Beyond T2 with three-electron density matrices: silacyclopropenylidene (C₂H₂Si) with C–H at 1.6 Å, (8e, 8o)

The model geometry is planar C2v, with these bond lengths in Å: C1–C2 1.35; each Si–C 1.83; C1–H1, C2–H2 1.09. Angle: H1–C1–C2 136°. From there C1–H1 and C2–H2 are set to 1.6 Å, the pieces moving rigidly. H is the Coulomb Hamiltonian of 8 electrons in the 8 natural orbitals of a ¹A₁ CASSCF/cc-pVDZ solution, with 10 inner orbitals (6 a₁, 1 b₁, 3 b₂) kept full. This finite model is defined by its integrals in double precision, and its lower bounds say nothing about the continuum.

Orbitals (C2v labels; main atomic weights):
1 (a₁): on Si; Si 3s 66%, Si 3p 31%
2 (b₁): π(C–C, Si–C); C 2p 86%, Si 3p 13%
3 (a₁): σ(C–H); C 2p 43%, H 1s 41%
4 (b₂): σ(C–H); H 1s 53%, C 2p 33%
5 (a₁): σ*(C–H); H 1s 58%, C 2p 26%
6 (b₂): σ*(C–H); H 1s 46%, C 2p 36%
7 (b₁): Si 3pπ
8 (a₂): π*(C1–C2); C 2p 100%

The determinant Φ with occupations |22220000⟩ lies at −365.5834 hartree. E is H's lowest singlet eigenvalue, in millihartree (mEh) from there, and −E will be called the correlation energy. How much of the gap that the two-electron conditions leave do the four three-electron conditions close, and which of them matter?

Energy bounds are rounded outwards (lower ones down, upper ones up). The gaps and percentages that follow come from the printed numbers, except the last sentence's shares, which are rounded to add up to 100%.

⟨H⟩ is linear in the one- and two-electron density matrices (the moments), so its minimum under conditions that every state obeys is a lower bound, here certified in interval arithmetic. The minimizing moments are called the optimum. With annihilators a, occupations n = a†a and their total N, ⟨B†B⟩ ≥ 0 for any linear combination B of monomials aa (D), a†a† (Q) or a†a (G). For aaa (T1) or a†aa (T2), the three-electron terms cancel in ⟨B†B + BB†⟩ ≥ 0. The moments are spin-invariant, and obey the sum rules ⟨X(N − 8)⟩ = ⟨XS_z⟩ = 0 for X = 1 or a†a.

Full CI (468 ¹A₁ functions) gives a state Ψ with the leading weights |22220000⟩ 0.870, |22111100⟩ 0.033, |02220020⟩ 0.026, |20220002⟩ 0.023, |22202000⟩ 0.012, |22022000⟩ 0.0089. Ψ proves E ≤ −109.9220 and is numerically exact, so a lower bound's gap to that is its own slack. With two-electron moments alone:
conditions | E ≥ | gap | gap over −E | seconds
DQG | −119.92 | 9.998 | 9.1% | 0.1
DQG+T1 | −111.96 | 2.038 | 1.9% | 0.3
DQG+T1+T2 | −110.207 | 0.285 | 0.26% | 1.8

T1 and T2 each ask only that a sum of two squares be positive. With three-electron moments as further unknowns, each square can be held positive alone: ⟨B†B⟩ ≥ 0 for B of type aaa (D3) and a†a†a† (Q3), which add up to T1, and a†aa (E3) and a†a†a (F3), which add up to T2. The sum rules, now also with X = a†a†aa, tie the 56 electron triples to the 28 pairs. The unknowns grow from 319 to 4,361, and the new conditions are matrices of these sizes, by spatial symmetry.
operators | a₁ | a₂ | b₁ | b₂
D3, Q3, spin 1/2 | 43 | 41 | 42 | 42
D3, Q3, spin 3/2 | 11 | 17 | 14 | 14
E3, F3, spin 1/2 | 132 | 124 | 128 | 128
E3, F3, spin 3/2 | 54 | 58 | 56 | 56

Each line below adds some of them to DQG+T1+T2. An eigenvalue is the least value of a condition's mean square over B with coefficients of norm 1, and the last column has those below −10⁻⁵ of the conditions left out, at the optimum found. That optimum is uncertified. Its three-electron moments do not enter ⟨H⟩ and need not be unique, so one violated inequality can sometimes be mended at no cost, even where the whole condition cannot.
added | E ≥ | gap over −E | share of the DQG+T1+T2 gap closed | seconds | eigenvalues
D3 and Q3 | −110.206 | 0.26% | 0.4% | 49 | E3 −0.0038, F3 −0.0035
E3 | −110.0135 | 0.083% | 68% | 61 | D3 −0.00003, Q3 −0.0013, F3 −0.0021
F3 | −110.0315 | 0.10% | 62% | 66 | D3 −0.0014, Q3 −0.00002, E3 −0.0021
E3 and F3 | −109.9498 | 0.025% | 90% | 76 | D3 −0.00002
all four | −109.9490 | 0.025% | 91% | 85 | –

With D3 and Q3, the optimum violates E3, for example on orbitals 1 [on Si], 4 [σ(C–H)], 6 [σ*(C–H)], 7 [Si 3pπ] and 8 [π*(C1–C2)]. Take B₁ = a†₁↓a₇↓a₆↑ and B₂ = a†₄↓a₈↓a₄↑.
rounded mean of | Ψ | optimum
B₁†B₁ = (1−n₁↓)n₆↑n₇↓ = n₆↑n₇↓ − n₁↓n₆↑n₇↓ | 0.0010 | 0.0010
B₂†B₂ = n₄↑(1−n₄↓)n₈↓ | 0.0013 | 0.0009
B₁†B₂ = a†₆↑a†₇↓a₁↓a†₄↓a₈↓a₄↑ = −a†₄↓a†₆↑a†₇↓a₈↓a₄↑a₁↓ | 0.0000 | −0.0015
In the last column the cross term's size exceeds the Cauchy–Schwarz limit √(0.0010×0.0009) = 0.0009. For B = B₁ + B₂, ⟨B†B⟩ = 0.0010 + 0.0009 − 2×0.0015 = −0.0011, against 0.0023 in Ψ. T2 lets this pass, because the optimum's ⟨BB†⟩ is about 0.96, which makes up for it. Imposing this 2×2 block alone gains next to nothing.

With E3, the optimum violates F3, for example on orbitals 1 [on Si], 2 [π(C–C, Si–C)], 3, 4 [σ(C–H)], 7 [Si 3pπ] and 8 [π*(C1–C2)]. Take B₁ = a†₇↑a†₇↓a₂↓, B₂ = a†₁↑a†₁↓a₂↓ and B₃ = a†₃↑a†₄↓a₈↓.
rounded mean of | Ψ | optimum
B₁†B₁ = n₂↓(1−n₇↑)(1−n₇↓) = n₂↓ − n₂↓n₇↑ − n₂↓n₇↓ + n₂↓n₇↑n₇↓ | 0.9415 | 0.9413
B₂†B₂ = (1−n₁↑)(1−n₁↓)n₂↓ | 0.0280 | 0.0280
B₃†B₃ = (1−n₃↑)(1−n₄↓)n₈↓ | 0.0006 | 0.0006
B₁†B₂ = n₂↓a†₁↑a†₁↓a₇↓a₇↑ | −0.1621 | −0.1621
B₁†B₃ = a†₂↓a₇↓a₇↑a†₃↑a†₄↓a₈↓ = a†₂↓a†₃↑a†₄↓a₈↓a₇↓a₇↑ | 0.0003 | 0.0003
B₂†B₃ = a†₂↓a₁↓a₁↑a†₃↑a†₄↓a₈↓ = a†₂↓a†₃↑a†₄↓a₈↓a₁↓a₁↑ | 0.0000 | 0.0008
For B = B₁ + 6B₂ − 5B₃, the last column gives ⟨B†B⟩ = 0.9413 + 36×0.0280 + 25×0.0006 − 12×0.1621 − 10×0.0003 − 60×0.0008 = −0.0319, against 0.0163 in Ψ. T2 lets this pass, because the optimum's ⟨BB†⟩ is about 24, which makes up for it. Imposing this 3×3 block alone gains next to nothing.

With F3, the optimum violates E3, for example on orbitals 5 [σ*(C–H)], 7 [Si 3pπ] and 8 [π*(C1–C2)]. Take B₁ = a†₈↓a₇↑a₅↑ and B₂ = a†₇↓a₈↑a₅↑.
rounded mean of | Ψ | optimum
B₁†B₁ = n₅↑n₇↑(1−n₈↓) = n₅↑n₇↑ − n₅↑n₇↑n₈↓ | 0.00125 | 0.00124
B₂†B₂ = n₅↑(1−n₇↓)n₈↑ | 0.00120 | 0.00108
B₁†B₂ = −n₅↑a†₇↑a†₇↓a₈↓a₈↑ | −0.00010 | −0.00155
In the last column the cross term's size exceeds the Cauchy–Schwarz limit √(0.00124×0.00108) = 0.00116. For B = B₁ + B₂, ⟨B†B⟩ = 0.00124 + 0.00108 − 2×0.00155 = −0.00078, against 0.00225 in Ψ. T2 lets this pass, because the optimum's ⟨BB†⟩ is about 0.051, which makes up for it. Imposing this 2×2 block alone gains next to nothing.

The optima can be compared with Ψ. In this selection, n with no arrow counts both spins, and S is an orbital's spin.
rounded mean of | Ψ | all four | DQG+T1+T2 | DQG
n₁ | 1.942 | 1.942 | 1.942 | 1.935
n₂ | 1.940 | 1.940 | 1.939 | 1.927
n₃ | 1.927 | 1.927 | 1.927 | 1.923
n₄ | 1.916 | 1.916 | 1.916 | 1.908
n₅ | 0.085 | 0.085 | 0.086 | 0.094
n₆ | 0.071 | 0.071 | 0.071 | 0.074
n₇ | 0.060 | 0.060 | 0.060 | 0.067
n₈ | 0.059 | 0.059 | 0.060 | 0.073
a†₇↑a†₇↓a₁↓a₁↑ | −0.167 | −0.167 | −0.167 | −0.172
a†₈↑a†₈↓a₂↓a₂↑ | −0.156 | −0.156 | −0.157 | −0.169
a†₅↑a†₅↓a₄↓a₄↑ | −0.111 | −0.111 | −0.112 | −0.129
S₃·S₄ | −0.026 | −0.026 | −0.026 | −0.022

So −109.9490 ≤ E ≤ −109.9220. The three-electron conditions divide the gap by about 0.285/0.0270 = 11, for 47 times the run time. What is left is the sum of the certificate's squares in Ψ. In the one found, before rounding, E3 holds 51%, F3 holds 44%, D3 holds 3% and the others 2%.